O(3) quantum rotors on the tetragonal lattice

Each site of the infinite tetragonal lattice (square layers directly above one another) has a unit vector n with 3 components, whose squared angular momentum L² has levels l(l + 1). A site has 4 in-plane bonds and 2 interlayer bonds.
H = ½ Σ L_i² − (3/2) Σ_in-plane n_i·n_j − ¾ Σ_interlayer n_i·n_j.
Bound the ground-state energy per site, e.

Bounds are rounded outwards (lower ones down, upper ones up). Gaps come from the printed bounds.

Write the coupling as −(15/4)n·γn, where the matrix γ has 0.2 on in-plane bonds and 0.1 on interlayer bonds. Then −1 ≤ γ ≤ 1, and dropping L² gives e ≥ −15/4. Next give each bond the share |γ_ij| of its ends' kinetic energy. Its ground state is rotation invariant, and there it is |γ_ij| times the pendulum L² − (15/2) cos θ, with cos θ = n_i·n_j, which is tridiagonal on the zonal harmonics C_l, since cos θ C_l = ((l + 1)C_(l+1) + l C_(l−1))/(2l + 1). Its off-diagonal entries are negative, so putting any positive numbers in place of the C_l bounds it by the least ratio of a row's value to its C_l. Successive ratios C_l/C_(l−1) = 0.553, 0.326, 0.209, 0.167, 1, 1, … give at least −4.152. The shares add up to ½ per site, so e ≥ −2.076.

Completing a square gives L_i² ≥ div F_i − F_i² for any tangent field F_i. For a matrix B = b(γ), let F_i be the part of (Bn)_i tangent to the sphere, and s = n_i·(Bn)_i. Then L_i² ≥ 2(B_ii − s) + s² − (Bn)_i², and s² − 2s ≥ −1. What is left of H is a quadratic form in unit vectors, which its extreme eigenvalue bounds, so
e ≥ tr b − 1/2 − ½ max(b² + (15/2)γ),
with the trace taken per site and the maximum over −1 ≤ γ ≤ 1. Closed walks, with steps u = 0.2 and v = 0.1, give tr γ² = 4u² + 2v² = 0.18, tr γ⁴ = 36u⁴ + 48u²v² + 6v⁴ = 0.0774 and tr γ⁶ = 400u⁶ + 1080u⁴v² + 360u²v⁴ + 20v⁶ = 0.04434, while tr γ = tr γ³ = tr γ⁵ = 0.
b = 2.23 − 1.68γ has tr b = 2.23 and b² + (15/2)γ = 4.9729 + 0.0072γ + 2.8224γ² ≤ 7.803, so e ≥ −2.172.
b = 2.73 − 1.58γ − 0.91γ² has tr b = 2.5662 and b² + (15/2)γ = 7.4529 − 1.1268γ − 2.4722γ² + 2.8756γ³ + 0.8281γ⁴ ≤ 7.56, so e ≥ −1.714.
b = 2.74 − 1.37γ − 0.75γ² − 0.51γ³ has tr b = 2.605 and b² + (15/2)γ = 7.5076 − 0.0076γ − 2.2331γ² − 0.7398γ³ + 1.9599γ⁴ + 0.765γ⁵ + 0.2601γ⁶ ≤ 7.513, so e ≥ −1.652.
The spherical model's b = √(7.5 − (15/2)γ) has tr b ≥ 2.6634 by Gauss quadrature, so e ≥ −1.587, which is the spin-wave energy less 1/2, but for rounding and the error of that quadrature.

From above, independent rotors with |ψ|² = exp(κ cos θ) have ⟨cos θ⟩ = m(κ) = coth κ − 1/κ and energy ¼κm − (15/4)m². At κ = 4.9, m = 0.79603 and e ≤ −1.401. The bound from a Jastrow state, |ψ|² = exp(−0.51 × potential energy), is only −0.371.

The table collects the lower bounds, by the degree of b. Gaps to −1.401 are relative to the best trial state's |e|, 1.401.
method | e ≥ | gap | seconds
single bonds | −2.076 | 48% | –
degree 1 | −2.172 | 55% | 0.008
degree 2 | −1.714 | 22% | 0.008
degree 3 | −1.652 | 18% | 0.02
degree 5 | −1.603 | 14% | 0.02
degree 8 | −1.591 | 14% | 0.07
square root | −1.587 | 13% | 0.1
So −1.587 ≤ e ≤ −1.401. Second-order perturbation theory gives −(2 × 9/4 + 9/16)/6 ≈ −0.844, above a trial state. Spin waves give −15/4 + 2.664 ≈ −1.09, above a trial state.
The structure factor S(k) averages to n² = 1 over the zone. For k ≠ 0, reflection positivity caps each component's susceptibility at 1/ε, with ε = (15/2)(1 − γ(k)), and its double commutator with H is 2/3. So S(k) ≤ ½√(6/ε), whose average is at most ½√6 × 0.412. The rest, at least 0.49, must sit at k = 0, which proves long-range order.

With the coupling scaled, and the better lower bound's gap relative to the size of the upper bound:
factor | e ≥ (bonds) | e ≥ (square root) | e ≤ | state | gap
1/8 | −0.0699 | −0.0205 | −0.0125 | Jastrow | 64%
1/4 | −0.250 | −0.106 | −0.044 | Jastrow | 141%
1/2 | −0.775 | −0.492 | −0.342 | product | 44%
2 | −5.023 | −4.234 | −4.011 | product | 5.6%
4 | −11.388 | −10.174 | −9.900 | product | 2.8%
16 | −52.56 | −49.85 | −49.42 | product | 0.87%